A band-filling lower bound for the Kondo lattice model on the stacked honeycomb lattice at n = 1

Spin-½ electrons move on an infinite three-dimensional lattice with sites A and B in each cell. Each site i also has a localized spin ½, labelled i′. Each cell's bonds, with the far end's cell offset in brackets, are of two types:
  α: A–B, B–A(1,0,0), B–A(0,1,0), with t = 1
  β (between layers): A–A(0,0,1), B–B(0,0,1), with t = 0.5
Each site has five bonds.

  H = −Σ_bonds t T_ij + Σ_sites J_K S_i·S_i′,

with T_ij = Σ_σ (c†_iσ c_jσ + h.c.), n_i = n_i↑ + n_i↓ and S_i the spin at i. Here J_K = 0.5. There is n = 1 electron per site, and e is the ground-state energy per site. How well does Pauli's principle for composite fermions bound e?

Bounds are rounded outwards (lower ones down, upper ones up). Gaps and percentages come from the printed numbers.

All sites are equivalent, so a ground state averaged over lattice symmetries and spin rotations has ⟨n_iσ⟩ = 1/2. Let F_i = (S_i′·σ)c_i, with σ the Pauli matrices, and y = S_i·S_i′. Summed over spin, c†F = 2y and F†F = (3/4)n_i − 2y. The mean anticommutators are 1 for c and 3/4 − 2⟨y⟩ for F, with no cross term, and ⟨y⟩ ≥ −3/4 makes the latter at most 9/4. For any μ and λ, H − (μ − 3λ/4)N is a quadratic form in (c, F), and each level ε of the hopping matrix gives it the block [[ε − μ, 0.125 + λ/2], [0.125 + λ/2, λ]]. Since 0 ≤ A†A ≤ {A, A†} for any sum A of these operators, the matching block of occupations lies between 0 and diag(1, 9/4). Its least energy f is the sum of the negative eigenvalues of that diagonal matrix times the form's block. They solve E² − τE + D = 0, with τ the product's trace and D its determinant. With both spins,
  e ≥ μ − 0.75λ + 2 avg f(ε),
where avg is the mean over the levels.

At wave vector k the levels solve ε² + (2 cos k₃)ε − 2.5 − 2 cos k₁ − 2 cos k₂ − 2 cos(k₁ − k₂) + 0.5 cos 2k₃ = 0. Let w sum the products of t over the walks of j steps from A to each site. By j:
    1: 1 on B(−1,0,0), B(0,−1,0), B; 0.5 on A(0,0,−1), A(0,0,1). Σw² = 3.5.
    2: 3.5 on A; 1 on B(−1,0,−1), A(−1,0,0), B(−1,0,1), A(−1,1,0), B(0,−1,−1), A(0,−1,0), B(0,−1,1), B(0,0,−1), B(0,0,1), A(0,1,0), A(1,−1,0), A(1,0,0); 0.25 on A(0,0,−2), A(0,0,2). Σw² = 24.375.
    3: 6.5 on 3 sites; 4.875 on A(0,0,−1), A(0,0,1); 2 on 3 sites; 1.5 on 12 sites; 1 on 6 sites; 0.75 on 6 sites; 0.125 on A(0,0,−3), A(0,0,3). Σw² = 222.6875.
    4: 24.375 on A; 11.5 on 6 sites; 11 on 6 sites; 4.75 on A(0,0,−2), A(0,0,2); 4 on 6 sites; 2 on 18 sites; 1.5 on 12 sites; 1 on 6 sites; 0.5 on 6 sites; 0.0625 on A(0,0,−4), A(0,0,4). Σw² ≈ 2361.3.
    5: 57.875 on 3 sites; 49.0625 on A(0,0,−1), A(0,0,1); 28 on 3 sites; 23.75 on 12 sites; 16 on 6 sites; 13.75 on 6 sites; 5 on 18 sites; 3.90625 on A(0,0,−3), A(0,0,3); 3 on 6 sites; 2.5 on 24 sites; 2 on 3 sites; 1.25 on 12 sites; 1 on 6 sites; 0.3125 on 6 sites; 0.03125 on A(0,0,−5), A(0,0,5). Σw² ≈ 27376.
The moment M_j = avg ε^j is (−1)^j w at the start, and M_2j = Σw². So M_2 = 3.5, M_4 = 24.375, M_6 = 222.6875 and M_8 ≈ 2361.3, and odd ones vanish. Numbers marked ≈ are rounded from exact fractions, which the later steps use.

A site's |t| add up to 4, so x = ε/4 lies in [−1, 1], and any polynomial p(x) ≤ f there gives a bound. It suffices that p ≤ 0, p ≤ τ and p² − τp + D ≥ 0, which exact root isolation confirms. The mean of x^j is M_j/4^j, shown rounded where it is long.
  μ = 0, λ = 0: τ = ε, D = −9/256, p = −2.095x² + 2x − 0.496, and 0 + 2(−0.496 − 2.095 × 0.21875) gives e ≥ −1.9086.
  μ = 0, λ = 0: τ = ε, D = −9/256, p = 1.228x⁴ − 2.837x² + 2x − 0.4, and 0 + 2(−0.4 − 2.837 × 0.21875 + 1.228 × 0.095215) gives e ≥ −1.8074.
  μ = 0, λ = 0: τ = ε, D = −9/256, p = −2.825x⁶ + 4.752x⁴ − 3.914x² + 2x − 0.313, and 0 + 2(−0.313 − 3.914 × 0.21875 + 4.752 × 0.095215 − 2.825 × 0.054367) gives e ≥ −1.7407.
For the last, with each entry rounded from its exact value:
ε | τ | D | roots | f | p
−4 | −4.000 | −0.035 | −4.009, 0.009 | −4.009 | −4.300
−3 | −3.000 | −0.035 | −3.012, 0.012 | −3.012 | −3.014
−2 | −2.000 | −0.035 | −2.017, 0.017 | −2.017 | −2.039
−1 | −1.000 | −0.035 | −1.034, 0.034 | −1.034 | −1.040
0 | 0 | −0.035 | −0.188, 0.188 | −0.188 | −0.313
1 | 1.000 | −0.035 | −0.034, 1.034 | −0.034 | −0.040
2 | 2.000 | −0.035 | −0.017, 2.017 | −0.017 | −0.039
3 | 3.000 | −0.035 | −0.012, 3.012 | −0.012 | −0.014
4 | 4.000 | −0.035 | −0.009, 4.009 | −0.009 | −0.300

Upper bounds come from trial states. Uncorrelated sites, filled at random so as to minimize just the on-site terms, have energy −0.375. A Fermi sea among frozen local spins (hardly any net spin) gives e ≤ −1.6123. Separate rods holding 1/2 of the bonds, in matrix-product states of bond dimension 50, give e ≤ −1.4229. A gap is the distance from a lower bound to −1.6123, relative to the energy −0.375 + 1.6123 = 1.2373 gained over the uncorrelated sites.

Higher degrees use longer walks:
highest degree allowed | μ | λ | lower bound | gap | seconds
2 | 0 | 0 | −1.9086 | 24% | 0.2
4 | 0 | 0 | −1.8074 | 16% | 0.2
6 | 0 | 0 | −1.7407 | 10% | 0.3
8 | −0.01 | 0.02 | −1.7142 | 8.2% | 0.4
12 | −0.01 | 0.01 | −1.6882 | 6.1% | 0.5
16 | −0.01 | 0.01 | −1.6788 | 5.4% | 0.7
24 | −0.01 | 0.01 | −1.6733 | 4.9% | 1

Bounding the two parts of H separately gives −1.6150 for the free band (at degree 24) and −0.375 for the on-site term, or −1.9900 together, a gap of 31%. The table's last row closes 84% of that. With λ = 0, which leaves out the identity for F†F, degree 24 gives −1.6804 in place of −1.6733.

Anderson's bound instead spreads one cell of H over equivalent terms of an operator h on the sites A000 B000 B001 A010, numbered from 1, and takes its lowest level over all particle numbers. Sites are named by position, so B100 is site B of cell (1,0,0). The best weights round to
  h = −3(T_12 + T_24)/2 − T_23 + S_2·S_2′.
With 0, 1, 2, … electrons the lowest levels are about 0.00, −2.75, −4.713, −4.713, −4.713, −4.713, −4.713, −2.75, 0.00. The proved minimum gives e ≥ −4.7128/2 = −2.3564.
Below, n varies, and new upper bounds are from mean-field states.
n | separate parts | degree 24 | cluster | upper bound
1/4 | −0.8234 | −0.7500 | −1.0508 | −0.7248
1/2 | −1.3982 | −1.2468 | −2.0051 | −1.2013
3/4 | −1.7972 | −1.5614 | −2.2809 | −1.5086
1 | −1.9900 | −1.6733 | −2.3564 | −1.6123
The cluster never beats the degree-24 bound here.

Result: −1.6733 ≤ e ≤ −1.6123, a gap of 4.9%. The lower bound comes from band filling at degree 24, by a separate certificate that is not shown.